A sum of squares for three coupled anharmonic coordinates

(a) A particle in three dimensions has H = −∇² + V with V = x⁴ + x²y² + 2y⁴ − 2xz + z²/4 (ħ²/2m = 1). E₀ is its lowest energy. Enclose E₀ between a sum of squares and a Gaussian.
(b) As in (a), with V = x⁴ + 2x²y² + 2y⁴ − 2xz + z²/4.
(c) As in (a), with V = x⁴ + 4x²y² + 2y⁴ − 2xz + z²/4.

Bounds are rounded outwards (lower ones down, upper ones up). Gaps and percentages come from the rounded numbers as printed.

(a) For any real vector field W, H = ΣAᵢ†Aᵢ + U with Aᵢ = ∂ᵢ + Wᵢ and U = V + div W − |W|². So E₀ ≥ min U.

W = (0, 0, 0) has div W = 0 and |W|² = 0, so
  U = x⁴ + x²y² + 2y⁴ − 2xz + z²/4
    = (x² − 2)² + 2y⁴ + x²y² + 4(x − z/4)² − 4
and E₀ ≥ −4.

W = (x/2, 3y/2, 0) has div W = 2 and |W|² = x²/4 + 9y²/4, so
  U = x⁴ + x²y² + 2y⁴ − x²/4 − 2xz − 9y²/4 + z²/4 + 2
    = (x² + y²/2 − 17/8)² + (7/4)(y² − 1/28)² + 4(x − z/4)² − 141/56
and E₀ ≥ −141/56 > −2.52.

W = (19x/10 − 9z/20, 7y/4, 3z/20 − 9x/20) has div W = 19/5 and |W|² = 61x²/16 − 369xz/200 + 49y²/16 + 9z²/40, so
  U = x⁴ + x²y² + 2y⁴ − 61x²/16 − 31xz/200 − 49y²/16 + z²/40 + 19/5
    = (x² + y²/2 − 65/32)² + (7/4)(y² − 33/112)² + (1/4)(x − 31z/100)² + 39z²/40000 − 2141/4480
and E₀ ≥ −2141/4480 > −0.48.

Upper bound. Let ψ² be Gaussian with covariance C = [[α, 0, κ], [0, β, 0], [κ, 0, δ]] and mean 0, so that its kinetic energy is tr C⁻¹/4. Here ⟨V⟩ = 3α² + αβ + 6β² − 2κ + δ/4. With α = 1/2, β = 1/4, δ = 7 and κ = 3/2, E₀ ≤ (7/5 + 1 + 1/10) + (3/4 + 1/8 + 3/8 − 3 + 7/4) = 5/2 = 2.5.

So −0.48 ≤ E₀ ≤ 2.50, a gap of 55% of the zero-point energy (5.43). Numerically (uncertified) E₀ ≈ 1.432. On the same scale the lower bounds −4.00, −2.52 and −0.48 miss it by 100%, 73% and 35%, and the upper by 20%.

(b) W = (0, 2y, 0) has div W = 2 and |W|² = 4y², so
  U = x⁴ + 2x²y² + 2y⁴ − 2xz − 4y² + z²/4 + 2
    = (x² + y² − 2)² + y⁴ + 4(x − z/4)² − 2
and E₀ ≥ −2.

W = (19x/10 − 9z/20, 2y, 11z/80 − 9x/20) has div W = 323/80 and |W|² = 61x²/16 − 1467xz/800 + 4y² + 1417z²/6400, so
  U = x⁴ + 2x²y² + 2y⁴ − 61x²/16 − 133xz/800 − 4y² + 183z²/6400 + 323/80
    = (x² + y² − 65/32)² + (y² + 1/32)² + (1/4)(x − 133z/400)² + 611z²/640000 − 229/2560
and E₀ ≥ −229/2560 > −0.09.

Upper bound. Here ⟨V⟩ = 3α² + 2αβ + 6β² − 2κ + δ/4. With α = 1/2, β = 1/4, δ = 6 and κ = 1, E₀ ≤ (3/4 + 1 + 1/16) + (3/4 + 1/4 + 3/8 − 2 + 3/2) = 43/16 < 2.69.

So −0.09 ≤ E₀ ≤ 2.69, a gap of 48% of the zero-point energy (5.75). Numerically (uncertified) E₀ ≈ 1.754. On the same scale the lower bounds −2.00 and −0.09 miss it by 65% and 32%, and the upper by 16%.

(c) W = (x/3, 7y/3, 0) has div W = 8/3 and |W|² = x²/9 + 49y²/9, so
  U = x⁴ + 4x²y² + 2y⁴ − x²/9 − 2xz − 49y²/9 + z²/4 + 8/3
    = (x² + 5y²/4 − 37/18)² + (7/16)(y² − 22/63)² + 3x²y²/2 + 4(x − z/4)² − 914/567
and E₀ ≥ −914/567 > −1.62.

W = (29x/15 − 7z/15, 71y/30, 17z/120 − 7x/15) has div W = 533/120 and |W|² = 178x²/45 − 581xz/300 + 5041y²/900 + 137z²/576, so
  U = x⁴ + 4x²y² + 2y⁴ − 178x²/45 − 19xz/300 − 5041y²/900 + 7z²/576 + 533/120
    = (x² + 7y²/5 − 73/36)² + (1/25)(y² − 11/12)² + 6x²y²/5 + (1/10)(x − 19z/60)² + 3y²/20 + 17z²/8000 + 2399/8100
and E₀ ≥ 2399/8100 > 0.29.

Upper bound. Here ⟨V⟩ = 3α² + 4αβ + 6β² − 2κ + δ/4. With α = 1/2, β = 1/4, δ = 5 and κ = 1, E₀ ≤ (5/6 + 1 + 1/12) + (3/4 + 1/2 + 3/8 − 2 + 5/4) = 67/24 < 2.80.

So 0.29 ≤ E₀ ≤ 2.80, a gap of 40% of the zero-point energy (6.25). Numerically (uncertified) E₀ ≈ 2.247. On the same scale the lower bounds −1.62 and 0.29 miss it by 62% and 31%, and the upper by 8.8%.